OHe⁹⁺ at a bond length of 0.3, 4fδ state: a lower bound for an excited state, by cutting at its nodes

An electron moves around two fixed nuclei on the z axis: A, of charge 8, at z = −0.15, and B, of charge 2, at z = 0.15. Its distances are a from A and b from B. In atomic units, without the constant Coulomb energy between A and B,
  H = −∇²/2 + V, with V = −8/a − 2/b.
Use the prolate spheroidal coordinates λ = 10(a + b)/3 and μ = 10(a − b)/3, and let p = λ² − μ², so that λ ≥ 1, −1 ≤ μ ≤ 1 and V = 40μ/p − 200λ/(3p). The eigenfunctions with angular momentum 2 about the axis can be taken to be (x + iy)² times a function of λ times a function of μ. E is the energy of the one with no nodes in λ and one node in μ, named here by its united-atom limit. Numerically, E ≈ −3.12466 (computed). The task is to prove E ≥ −3.13 without a basis set.

With the factor (x + iy)² taken out, 0.045p(H + 3.13) acts as the sum of
  L = −(λ² − 1)∂²/∂λ² − 6λ∂/∂λ + 0.14085λ² − 3λ and
  M = −(1 − μ²)∂²/∂μ² + 6μ∂/∂μ + 1.8μ − 0.14085μ².
Let F be L's eigenvalue with no nodes, and G be M's with one node. If −3.13 is replaced by a higher energy, F + G falls, because p > 0, and it vanishes at E. So the claim is that F + G ≥ 0. Numerically F ≈ −5.9291 and G ≈ 5.9531, so the two lower bounds can afford to lose 0.0240 between them.

To bound an eigenvalue with n nodes, cut the range at any n points. Vanishing there is n conditions, so by the min–max principle the eigenvalue is at least the lowest of the pieces' own lowest eigenvalues, for functions that vanish at the cuts. Nothing is lost if the cuts are at the true nodes. By Barta's inequality, a piece's lowest eigenvalue is at least the infimum of w = Lφ/φ, or Mφ/φ, for any smooth φ that is positive inside it. Take φ to be exp(−S) times a factor that vanishes at the cuts, with separate coefficients in S on each piece. Each round works on one variable, and first tries moving its cuts, if any are free to move. If there are none, or that wins back too little of the loss, it adds a term instead. The terms to try are drawn at random from a short list, with some constants sized from the computed mean of λ. They are judged by the total over the pieces, since moving the cuts can share out a gain. Optimized values are only computed. The losses come from the printed numbers, as does the final percentage, which is rounded up.

λ needs no cut.
On λ ≥ 1, with φ = exp(−αλ),
  w = −α²(λ² − 1) + (6α − 3)λ + 0.14085λ².
The best choice is α ≈ 0.283, for which inf w ≈ −6.89.

First cut μ at the node of the united atom's spherical harmonic, μ = 0.
On −1 ≤ μ ≤ 0, with φ = −μ exp(−αμ),
  w = 2α(1 − μ²)/μ + 6 − α²(1 − μ²) + (1.8 − 6α)μ − 0.14085μ².
The best choice is α ≈ 0.000, for which inf w ≈ 4.06.
On 0 ≤ μ ≤ 1, with φ = μ exp(−αμ),
  w = 2α(1 − μ²)/μ + 6 − α²(1 − μ²) + (1.8 − 6α)μ − 0.14085μ².
The best choice is α ≈ 0.103, for which inf w ≈ 6.86.

Round 1. The bounds lose 0.96 on F and 1.9 on G, so work on G. The lowest piece is −1 ≤ μ ≤ 0. A piece's level rises as it shrinks, so adjust the cut numerically, towards equal bounds. Rounded, the new cut is at μ = −0.0746, and inf w on the pieces is 5.893 and 5.892.

Round 2. The bounds lose 0.96 on F and 0.061 on G, so work on F. The best S is about 0.283λ, for which w is −2.28, −4.91, −6.79, 11.26 and 146.75 at λ = 2, 5, 12, 28 and 61. Try another term in S:
  term | inf w
  ln(λ) | −6.011
  ln(1 + λ) | −6.009
  1/(10 + λ) | −6.056
  λ² | not tried, as it would send w to −∞ for large λ
  ln(10 + λ) | −6.405
Keep ln(1 + λ), so that S = αλ + β ln(1 + λ).

Round 3. The bounds lose 0.080 on F and 0.061 on G, so work on F. The best S is about 0.37529λ − 1.077 ln(1 + λ), for which w is −4.883, −5.807, −5.980, −5.295 and −3.411 at λ = 2, 5, 12, 28 and 61. Try another term in S:
  term | inf w
  1/(1 + λ) | −5.9312
  λ² | not tried, as it would send w to −∞ for large λ
  1/λ | −5.9668
  ln(10 + λ) | −5.9395
Keep 1/(1 + λ), so that S = αλ + β ln(1 + λ) + γ/(1 + λ).

Round 4. The bounds lose 0.0021 on F and 0.061 on G, so work on G. An attempt to move the cut gains little. The piece whose bound is furthest below its own computed level is −0.0746 ≤ μ ≤ 1, where the best S is about 0.22506μ, for which w is 5.983, 5.979, 5.960, 5.938 and 5.909 at μ = 0, 0.2, 0.5, 0.7 and 0.9. Try another term in S:
  term | inf w on each piece
  ln(2 + μ) | 5.9463, 5.9542
  ln(1 + μ²) | 5.9419, 5.9476
  ln(2 − μ) | 5.9481, 5.9541
  1/(2 + μ) | 5.9448, 5.9531
  μ⁶ | 5.9329, 5.9358
Keep ln(2 − μ), which has the highest total, so that S = αμ + β ln(2 − μ).

The bounds are now about −5.9312 and 5.9481, whose sum is safely positive. So it is enough to prove F ≥ −5.94 and G ≥ 5.94. On each piece, try subsets of the terms, and keep the fewest that leave room for rounding. Round their coefficients one at a time, optimizing the rest again. With these rounded coefficients, each piece's inequality is one for a polynomial on an interval, and is proved by Bernstein subdivision:
  λ ≥ 1: φ = exp(−S) with S = 0.374λ − 0.97 ln(1 + λ) + 1.1/(1 + λ) gives w ≥ −5.94
  −1 ≤ μ ≤ −0.0746: φ = (−0.0746 − μ) exp(−S) with S = 0.258μ + 0.07 ln(2 − μ) gives w ≥ 5.94
  −0.0746 ≤ μ ≤ 1: φ = (0.0746 + μ) exp(−S) with S = 0.24μ + 0.03 ln(2 − μ) gives w ≥ 5.94
Hence F + G ≥ 0, and E ≥ −3.13, which is within 0.18% of the computed E.